A two-dimensional exciton near a dielectric interface in a magnetic field

At the distance d = 3 begins a medium with 1/9 times the permittivity, so v = 1/r + 0.8/√(r² + 36). In excitonic units the relative motion in the continuum plane has H = −½∇² + V, with V = −v + 0.005r² for equal masses and zero pseudomomentum in a field B = 0.2. Enclose E, the lowest level with angular momentum m = 0.

Bounds are rounded outwards (lower ones down, upper ones up), and coefficients so as to lower each tangent and raise the parabola. Gaps and percentages come from the printed numbers.

Near 0, v ≈ 1/r + 2/15, and far out v ≈ 1.8/r − 14.4/r³. Since V ≥ −1.8/r, the Coulomb level with no nodes, n = 1/2, gives E ≥ −1.8²/(2·0.5²) = −162/25. V is convex in 1/r, so it lies above its tangent at r = 0.25, −0.133 − 1.001/r. Hence E ≥ −0.133 − 1.001²/(2·0.5²) ≥ −2.138. V is concave in r², so it lies below the parabola −1.633 + 0.5068r² that touches at r = 1. Its frequency is ω = √1.0136, so E ≤ −1.633 + ω ≤ −0.626.

The positive function ψ = (r + 28)^(2.632) exp(−2.094r) has
  Hψ/ψ = V − 2.192418 + 1/r + 5.558408/(r + 28) − 2.147712/(r + 28)².
Interval arithmetic shows that this exceeds −2.14 everywhere, so by Barta's theorem E does too.
Some values, each from the unrounded v:
r | r·v | V | tangent | parabola | Hψ/ψ
0.01 | 1.00 | −100 | −100 | −1.63 | −2.13
0.05 | 1.01 | −20.1 | −20.2 | −1.63 | −2.13
0.1 | 1.01 | −10.1 | −10.1 | −1.63 | −2.13
0.2 | 1.03 | −5.13 | −5.14 | −1.61 | −2.13
0.4 | 1.05 | −2.63 | −2.64 | −1.55 | −2.13
0.5 | 1.07 | −2.13 | −2.14 | −1.51 | −2.13
0.7 | 1.09 | −1.56 | −1.56 | −1.38 | −2.13
1 | 1.13 | −1.13 | −1.13 | −1.13 | −2.13
2 | 1.25 | −0.606 | −0.634 | 0.394 | −2.12

Temple's E ≥ ⟨H⟩ − variance/(ρ − ⟨H⟩) needs a floor ρ under all but one level of m = 0. The tangent at r = 2, with n = 3/2, gives −0.0539 − 1.106²/(2·1.5²) ≥ −0.3258. That is used as ρ. The trial φ = (1 + 0.1r)exp(−2.1r) has Hφ = (−1.99 − 0.2205r)exp(−2.1r) + (V + 1/r)φ, so ⟨H⟩ ≈ 2.00930 − 4.14195 + 0.00186 = −2.13079, the first term being kinetic, with variance 1.23e-5. Subtracting 1.23e-5/1.80 gives E ≥ −2.131.

Lehmann's and Ritz's bounds from (1 + (α − 2)r)exp(−αr), with a geometric sequence of α chosen afresh in each row. The moments (uncertified) are Ritz's, and the variance is that of the mixture with the highest Temple bound. Gaps are relative to the last ⟨v⟩.
functions | first α | ratio | ⟨r⟩ | ⟨v⟩ | variance | lower | upper | gap/⟨v⟩ | seconds, given the α
1 | 2.1 | – | 0.498 | 4.14 | 1.2e-5 | −2.1307921 | −2.1307851 | 1.7e-6 | 0.1
2 | 1.7 | 1.2 | 0.499 | 4.14 | 1.7e-6 | −2.13078810 | −2.13078776 | 8.2e-8 | 0.02

So −2.13078810 ≤ E ≤ −2.13078776. Half of the variance comes from r < 0.50 with one function, and from r < 1.8 with 2. Relative to ⟨v⟩, the earlier lower bounds fall short of the best upper one by 105% (Coulomb), 0.17% (tangent) and 0.22% (Barta).

Varying B:
B | tangent | parabola | lower | upper
0.07 | −2.138 | −0.63 | −2.1325 | −2.1324
0.14 | −2.138 | −0.628 | −2.1318 | −2.1317
0.2 | −2.138 | −0.626 | −2.1308 | −2.1307
0.28 | −2.137 | −0.621 | −2.1291 | −2.1290
0.56 | −2.135 | −0.594 | −2.1182 | −2.1181